The one-dimensional soft-Coulomb model of [H–Li–H–H]³⁺

Three electrons on a continuous line repel by w(r) = 1/√(r² + 1), in atomic units. Fixed nuclei of charges 1, 3, 1 and 1 at x = −3.25, −1.25, 0.25 and 3.25 attract each with v(x) = −1/√((x + 3.25)² + 1) − 3/√((x + 1.25)² + 1) − 1/√((x − 0.25)² + 1) − 1/√((x − 3.25)² + 1). E is the lowest doublet, and E′ the lowest quartet. Nuclear repulsion is not included.

Bounds, including those on v, orbital energies and Onsager's cost, are rounded outwards (lower ones down, upper ones up). Gaps and the percentage recovered come from the printed numbers.

Cutting the line at ±10 with Neumann conditions can only lower E, and v ≥ −0.660 outside. With one, two or three electrons out there, their repulsion dropped and the rest bounded as below, the energy is at least −6.496 − 0.660 = −7.156, −3.628 − 2 × 0.660 = −4.948 or −3 × 0.660 = −1.980. So a lower bound for |x| < 10 holds on the whole line, up to −7.156.

At the nuclei, v(−3.25) = −1 − 3/√5 − 1/√13.25 − 1/√43.25 = −2.768, v(−1.25) = −1/√5 − 3 − 1/√3.25 − 1/√21.25 = −4.219, v(0.25) = −1/√13.25 − 3/√3.25 − 1 − 1/√10 = −3.255 and v(3.25) = −1/√43.25 − 3/√21.25 − 1/√10 − 1 = −2.119. Inside the cuts, orbitals 1 to 5 have energies of at least −3.628, −2.752, −2.211, −1.847, −1.506. Dropping w gives E ≥ −2 × 3.628 − 2.752 = −10.008.

Onsager: w is positive definite, so the three electrons with countercharges 0.5, 1.4, 0.8 and 0.2 at −3.25, −1.25, 0.25 and 3.25 have energy ≥ 0, self-terms included. In place of their repulsion, v becomes −0.5/√((x + 3.25)² + 1) − 1.6/√((x + 1.25)² + 1) − 0.2/√((x − 0.25)² + 1) − 0.8/√((x − 3.25)² + 1), at a cost of ½(3 + 0.5² + 1.4² + 0.8² + 0.2²)w(0) + 1.12w(1.5) + 0.7w(2) + 0.16w(3) + 0.4w(3.5) + 0.28w(4.5) + 0.1w(6.5) ≤ 4.116. The new levels inside the cuts give E ≥ −2 × 1.696 − 1.173 − 4.116 = −8.681, recovering 73% of w's effect (about 1.82).

A preliminary trial state gives E ≤ −8.18. Bazley's inequality w ≥ P[P(w + c)⁻¹P]⁻¹P − c holds for any projection P and shift c > 0. If P keeps the orbital products with energy under the cutoff −8.18 + 3c, all others stay at or above −8.18, and a finite matrix gives the bound. Projected singly, the pairs in the orbitals (1,1,2), even or odd under exchange, would trade means for harmonic means:
pair | number | ⟨w⟩ | 1/⟨1/(w + 0.15)⟩ − 0.15
(1,1) even | 1 | 0.779 | 0.734
(1,2) odd | 1.5 | 0.620 − 0.099 ≈ 0.521 | 0.482
(1,2) even | 0.5 | 0.620 + 0.099 ≈ 0.719 | 0.659
First order is about −10.008 + 0.779 + 1.5 × 0.521 + 0.5 × 0.719 ≈ −8.088. The cutoff −7.73 keeps 17 doublets and gives −8.209. The best trial state's main configurations in the first eight orbitals have these uncertified weights.
orbitals | energy | in that matrix's lowest state | in the best trial state
(1,1,2) | −2 × 3.628 − 2.752 = −10.008 | 0.8904 | 0.8829
(1,1,4) | −2 × 3.628 − 1.847 = −9.103 | 0.0667 | 0.0677
(1,2,3) | −3.628 − 2.752 − 2.211 = −8.591 | 0.0295 | 0.0336
(1,1,3) | −2 × 3.628 − 2.211 = −9.467 | 0.0087 | 0.0088
(1,1,5) | −2 × 3.628 − 1.506 = −8.762 | 0.0038 | 0.0043
(2,2,4) | −2 × 2.752 − 1.847 = −7.351 | left out | 0.0005
(1,2,4) | −3.628 − 2.752 − 1.847 = −8.227 | 0.0004 | 0.0004
all others | – | 0.0005 | 0.0018

Rayleigh–Ritz with walls at ±10 gives upper bounds, and gaps are relative to w's effect, 1.82.
c | cutoff | Neumann states | lower | upper | gap | time
0.15 | −7.73 | 17 | −8.209 | −8.184 | 1.4% | 40 ms
0.5 | −6.68 | 50 | −8.1940 | −8.1873 | 0.37% | 50 ms
1 | −5.18 | 173 | −8.1901 | −8.1883 | 0.099% | 90 ms
2 | −2.18 | 880 | −8.18895 | −8.18869 | 0.014% | 0.54 s
So −8.18895 ≤ E ≤ −8.18869. The trial state has ⟨Σw⟩ ≈ 1.69 and largest natural occupations 1.9868, 0.9986, 0.0118, 0.0026, with 0.53, 1.50, 0.87 and 0.10 electrons nearest to x = −3.25, −1.25, 0.25 and 3.25.

The same method encloses the other state.
state | bound without w (inside the cuts) | main orbitals and weight | lower | upper | minus E
lowest quartet | −8.591 | (1,2,3), 82% | −7.336761 | −7.336715 | [0.851929, 0.852235]

Moving the four nuclei gives:
spacings | nuclear repulsion | that plus E | E′ − E
1, 0.5, 2 | 7.1954 | [−2.50814, −2.50773] | [1.31109, 1.31188]
1.5, 1, 2.5 | 5.5485 | [−3.34391, −3.34359] | [1.03283, 1.03340]
2, 1.5, 3 | 4.399539 | [−3.78942, −3.78915] | [0.851929, 0.852235]
2.5, 2, 3.5 | 3.6082 | [−3.99837, −3.99782] | [0.72488, 0.72560]
3.5, 3, 4.5 | 2.6289 | [−4.1479, −4.1464] | [0.58900, 0.59085]
The total falls at each step outwards.